Bazley's bounds for two charged anyons with statistics parameter 3/4 in a trap

Two anyons in a plane gain the phase exp(iπα), α = 3/4, on exchange, and their wavefunction vanishes at contact. They have H = ½(p₁² + p₂² + r₁² + r₂²) + V in oscillator units, with V = 3/r at distance r. E is the lowest level with relative angular momentum α and an unexcited centre of mass.

Bounds are rounded outwards (lower ones down, upper ones up). Gaps and other percentages come from the printed numbers.

Write the state as f(r) times the free r^(3/4) exp(−r²/4). On f, H = 11/4 + K + V, and means ⟨…⟩ have the weight r^(5/2) exp(−r²/2). Here Krᵏ = k rᵏ − k(k + 3/2) rᵏ⁻², so Kr² = −7 + 2r². ⟨Krᵏ⟩ = 0 and ⟨r⟩ = μ = √2 Γ(9/4)/Γ(7/4) ≈ 1.743416 give ⟨r⁻¹⟩ = (2/5)μ, ⟨r²⟩ = 7/2, ⟨r³⟩ = (9/2)μ, ⟨r⁴⟩ = 77/4 and ⟨r⁵⟩ = (117/4)μ.

K has eigenfunctions f₀ = 1 and f₁ = 1 − (2/7)r², at 0 and 2, and ⟨f₁²⟩ = ⟨1 − (4/7)r² + (4/49)r⁴⟩ = 1 − 2 + 11/7 = 4/7. If P projects on the first n, Schwarz's inequality gives Bazley's V ≥ P(PV⁻¹P)⁻¹P. K plus this smaller operator is an n × n matrix with all other levels untouched, so its levels are lower bounds. V⁻¹ = r/3 needs
⟨f₀|r|f₀⟩ = ⟨r⟩ = μ
⟨f₀|r|f₁⟩ = ⟨r − (2/7)r³⟩ = μ − (9/7)μ = −(2/7)μ
⟨f₁|r|f₁⟩ = ⟨r − (4/7)r³ + (4/49)r⁵⟩ = μ − (18/7)μ + (117/49)μ = (40/49)μ.
Normalized, V⁻¹ ≈ [[0.5811, −0.2196], [−0.2196, 0.8302]], which is inverted before rounding.
n = 1 gives the level 3/(μ) ≈ 1.721 < 2, so E − 11/4 ≥ 1.720.
For n = 2, inverting and adding K gives [[1.912, 0.506], [0.506, 3.338]], with lowest eigenvalue 2.625 − √(0.713² + 0.506²) ≈ 1.751 < 4, so E − 11/4 ≥ 1.750.

From above, ⟨1/r − (2/7)r⟩ = (2/5)μ − (2/7)μ = (4/35)μ and ⟨1/r − (4/7)r + (4/49)r³⟩ = (2/5)μ − (4/7)μ + (18/49)μ = (48/245)μ give the Ritz matrix [[2.092, 0.791], [0.791, 3.793]], with lowest eigenvalue 2.9425 − √(0.8505² + 0.791²) ≈ 1.781. Here are the bounds on E − 11/4, with gaps relative to V's shift of this level, about 1.77.
n | lower | upper | gap
1 | 1.720 | 2.093 | 21%
2 | 1.750 | 1.782 | 1.8%
4 | 1.7608 | 1.7708 | 0.56%
8 | 1.7650 | 1.7686 | 0.20%
16 | 1.7666 | 1.7680 | 0.079%
32 | 1.76731 | 1.76782 | 0.029%
The last step divides the gap by 0.079/0.029 ≈ 2.7 ≈ 2^1.4, and 88% of the rest is the lower bound's, measured from the middle of the final enclosure. Even functions miss the cusp f′(0)/f(0) = 6/5. Inner projections and Rayleigh–Ritz on 6 powers of r, odd ones included (20 ms), give 1.76775712851 ≤ E − 11/4 ≤ 1.76775712896. Altogether 4.51775712851 ≤ E ≤ 4.51775712896.